How much frustration a ferromagnet on the kagome lattice with fully connected hexagons survives, J = (J₁, −1, −0.5)

Spins 1/2 sit on the infinite kagome lattice with fully connected hexagons. Its 2D cell has three sites (A1 to A3), and A2(0,−1) is A2 shifted by (0,−1) cells. Each cell's 15 bonds form three symmetry classes:
class 1, J₁ > 0: A1–A2, A1–A2(0,−1), A1–A3, A1–A3(1,−1), A2–A3, A2–A3(1,0) (making a connected net)
class 2, J₂ = −1: A1–A2(−1,0), A1–A2(1,−1), A1–A3(1,0), A1–A3(0,−1), A2–A3(0,1), A2–A3(1,−1) (second neighbours, making separate nets)
class 3, J₃ = −0.5: A1–A1(1,0), A2–A2(1,−1), A3–A3(0,1) (diameters of the hexagons, making chains)
H = Σ J Sᵢ·Sⱼ counts each bond once, with ħ = 1. Bound J₁*, the largest J₁ at which the fully polarized state is a ground state.

Bounds, including the single magnon's threshold, are rounded outwards (lower ones down, upper ones up), and a tiny safety margin can shift even round values. Gaps and percentages come from the printed bounds, but the figure after “at least” is the exact difference, rounded down.

Let p₁, p₂, p₃ average the singlet projector Π = 1/4 − S·S by class. A cell's energy exceeds the polarized state's by −6J₁p₁ + 6p₂ + 1.5 p₃. Three spins obey aΠ₁₂ + bΠ₂₃ ≥ Π₁₃/(1/a + 1/b) for a, b > 0, like conductances in series. The path A1–A2(1,−1)–A2 spans a class-1 bond. Sharing each ferromagnetic coupling among that path's symmetry copies gives 1 to its one class-2 bond and 1/4 to its one class-3 bond. So J₁* ≥ 1/(1 + 4) = 1/5.

To test a magnon, tilt the spins by small angles proportional to u = 0, 1, −1 on A1, A2, A3, changing sign with each step along the second axis. A bond's Π is then proportional to (Δu)², and by class Σ(Δu)² is 4 × 1² + 2 × 2² = 12, 4 × 1² = 4 and 2 × 2² = 8. So J₁* ≤ (4 + 0.5 × 8)/12 = 2/3 < 0.667.

Each of these optimized states lies below the polarized one for J₁ over its entry, by interval arithmetic.
state | J₁* ≤
one magnon, with Bloch phases (120°, −120°) per cell | 0.251
nine unentangled spins, repeated by (1,1) (1,−2), with p₁ = 0.38 | 0.251
one 16-site and one 2-site cluster, repeated by (3,−3) (1,1), with p₁ = 0.38 | 0.242
one 16-site and one 2-site cluster joined by three 4-site and two 3-site gates, repeated by (3,−3) (1,1), with p₁ = 0.39 | 0.240
A search for compact bound states of two, three or four magnons found none that beats one magnon.

Spread the coefficients of −6J₁p₁ + 6p₂ + 1.5 p₃ over a cluster to make an operator W, perhaps with added terms whose weights cancel over equivalent places. If W ≥ 0, then summing its symmetry copies shows that no state lies below the polarized one, so J₁* ≥ J₁. Here are six of 49 clusters tried with tuned weights, each the best trade-off of bound and simplicity in its size range, except V, picked as a weaker contrast:
I, a 5-site simplex: A1, A3, A1(−1,0), A2(−1,0), A3(0,−1)
II, a 5-site simplex with three of its 22 neighbours: A1, A3, A1(−1,0), A2(−1,0), A3(0,−1), A2(0,−1), A3(−1,1), A1(−2,1)
III, A1 with its ten neighbours: A1, A1(1,0), A1(−1,0), A2, A3, A2(0,−1), A3(1,−1), A2(−1,0), A3(1,0), A3(0,−1), A2(1,−1)
IV, a class-1 bond with eleven of its 13 neighbours: A1, A2, A3, A2(−1,0), A1(−1,1), A1(0,1), A2(0,−1), A3(0,1), A3(0,−1), A1(−1,0), A2(−1,1), A1(1,0), A2(1,−1)
V, A1 with eight of its ten neighbours and four further sites: A1, A2, A3, A2(0,−1), A3(1,−1), A2(−1,0), A3(1,0), A3(0,−1), A2(1,−1), A1(0,1), A1(0,−1), A1(1,−1), A1(−1,1)
VI, A1 with its ten neighbours and four further sites: A1, A1(1,0), A1(−1,0), A2, A3, A2(0,−1), A3(1,−1), A2(−1,0), A3(1,0), A3(0,−1), A2(1,−1), A3(0,1), A2(−1,1), A2(1,−2), A3(1,−2)
The table has the best J₁ at which a search by Newton's method certified each, to 0.001, with the number of free weights in brackets.
cluster | sites | equal weights | tuned weights | added pair terms | added four-site terms | gap relative to 0.240 | seconds
I | 5 | 0.210 | 0.214 (3) | none free | 0.216 (4) | 10% | 0.1
II | 8 | 0.208 | 0.217 (8) | none free | 0.217 (28) | 9.6% | 0.4
III | 11 | 0.161 | 0.223 (7) | 0.223 (9) | 0.224 (56) | 6.7% | 13
IV | 13 | 0.211 | 0.224 (17) | 0.225 (33) | not run | 6.3% | 30
V | 13 | 0.173 | 0.216 (8) | 0.218 (14) | not run | 9.2% | 7
VI | 15 | 0.182 | 0.225 (10) | 0.226 (21) | not run | 5.8% | 33

At J₁ = 0.22, number the sites of III from 1 to 11 and share out these weights evenly:
Π, class 1, total −1.32: −0.92 over 1–4, 1–5, 1–6, 1–7; −0.5 over 2–9, 2–11, 3–8, 3–10; 0 over 4–5, 6–7; 0.1 over 4–9, 5–8, 6–10, 7–11
Π, class 2, total 6: 4.9 over 1–8, 1–9, 1–10, 1–11; 2.2 over 2–4, 2–7, 3–5, 3–6; 0 over 4–7, 5–6; −1.1 over 8–10, 9–11
Π, class 3, total 1.5: 1 over 1–2, 1–3; 0.5 over 4–11, 5–10, 6–8, 7–9
Interval Cholesky factorization proves W ≥ 0.0024 outside the polarized multiplet, where it vanishes, so J₁* ≥ 0.22. The table's 0.223 comes from a separate certificate at that J₁, with the weights tuned to seven decimals.

The best lower bound is the table's entry for VI with added pair terms, whose certificate isn't printed. So 0.226 ≤ J₁* ≤ 0.240. Cluster VI closes 65% of the distance from 0.2 to 0.240. The softest single magnon found would put the threshold at 0.251, which the state of one 16-site and one 2-site cluster joined by three 4-site and two 3-site gates proves too high by at least 0.010.